The dipole polarizability of a confined Coulomb centre, in three dimensions

One particle moves in the 3D continuum with H = −½∇² + V and V = −1/(r(1 − r)) for r < 1, with a hard wall at r = 1. The positive function ψ = 1 − r solves Hψ = Eψ with E = 0, and so is the ground state. For W = r cos θ, bound α = 2⟨Wψ|(H − E)⁻¹|Wψ⟩/⟨ψ|ψ⟩ from both sides, using only averages in ψ. Bounds are rounded outwards. Widths are taken from the printed bounds; other table entries, intermediate steps and diagnostics use unrounded values.

As an exception, percentages come from the printed numbers.

The density ψ² has ⟨r⟩ = 1/2, ⟨r²⟩ = 2/7, ⟨r³⟩ = 5/28 and ⟨r⁴⟩ = 5/42. With u = rψ′/ψ, ⟨u²⟩ = 6, ⟨u²r⟩ = 5 and ⟨u²r²⟩ = 30/7, and by parts ⟨2urᵏ⟩ = −(k + 3)⟨rᵏ⟩. The angular factor Y = cos θ has mean square 1/3, and −r²∇²Y = 2Y.

For a trial response Fψ, the energy above E is ½⟨|∇F|²⟩, so Hylleraas's principle reads α ≥ ⟨4FW − |∇F|²⟩. With F = f(r)Y this is (1/3)⟨4fr − f′² − 2f²/r²⟩. The best multiple of r gives Kirkwood's α ≥ (1/3)×(4/7)²/3 = 16/441 ≈ 0.03628. Adding r² gives the matrix [3, 2; 2, 12/7] and source v = (4/7, 5/14), so f = 13r/56 − r²/16 and α ≥ (1/3)×(173/1568) = 173/4704 ≈ 0.036777.

From above, take any flow J that carries the induced charge, −∇·(ψ²J) = 2ψ²W. Then ⟨4FW − |∇F|²⟩ = ⟨|J|² − |J − ∇F|²⟩, so α ≤ ⟨|J|²⟩ (Thomson's principle), with no need for a gap. For J = aY r̂ + br∇Y, any a(r) fixes 2b = 2r² + ra′ + (2 + 2u)a, and α ≤ (1/3)⟨a² + 2b²⟩. A purely angular flow gives α ≤ (2/3)⟨r⁴⟩ = 5/63 ≈ 0.07937. For a = c, the bound is (1/6)[10/21 − 2×(12/7)c + Bc²], with B = 4×6 − 6 = 18. At c = 2/21 it is α ≤ 23/441 ≈ 0.05216. Two terms have B = [18, 14; 14, 82/7] and the source 3v, so a = 249/728 − 33r/104 and α ≤ 7027/183456 ≈ 0.038304.

With n terms on each side (powers 1, 2, 3, 4, … in f, and one lower in a):
n | ms | α ≥ | α ≤ | width/α
1 | 0.4 | 0.0362 | 0.0522 | 43%
2 | 0.7 | 0.0367 | 0.0384 | 4.6%
3 | 2 | 149/4032 | 149/4032 | 0

The bounds meet, so J = ∇F and α is exact. Kirkwood's value, 16/441, is 1.8% too low. Read backwards with the last row, Unsöld's α ≤ 2⟨W²⟩/Δ limits the gap Δ from E to this channel's spectrum to at most 5.155.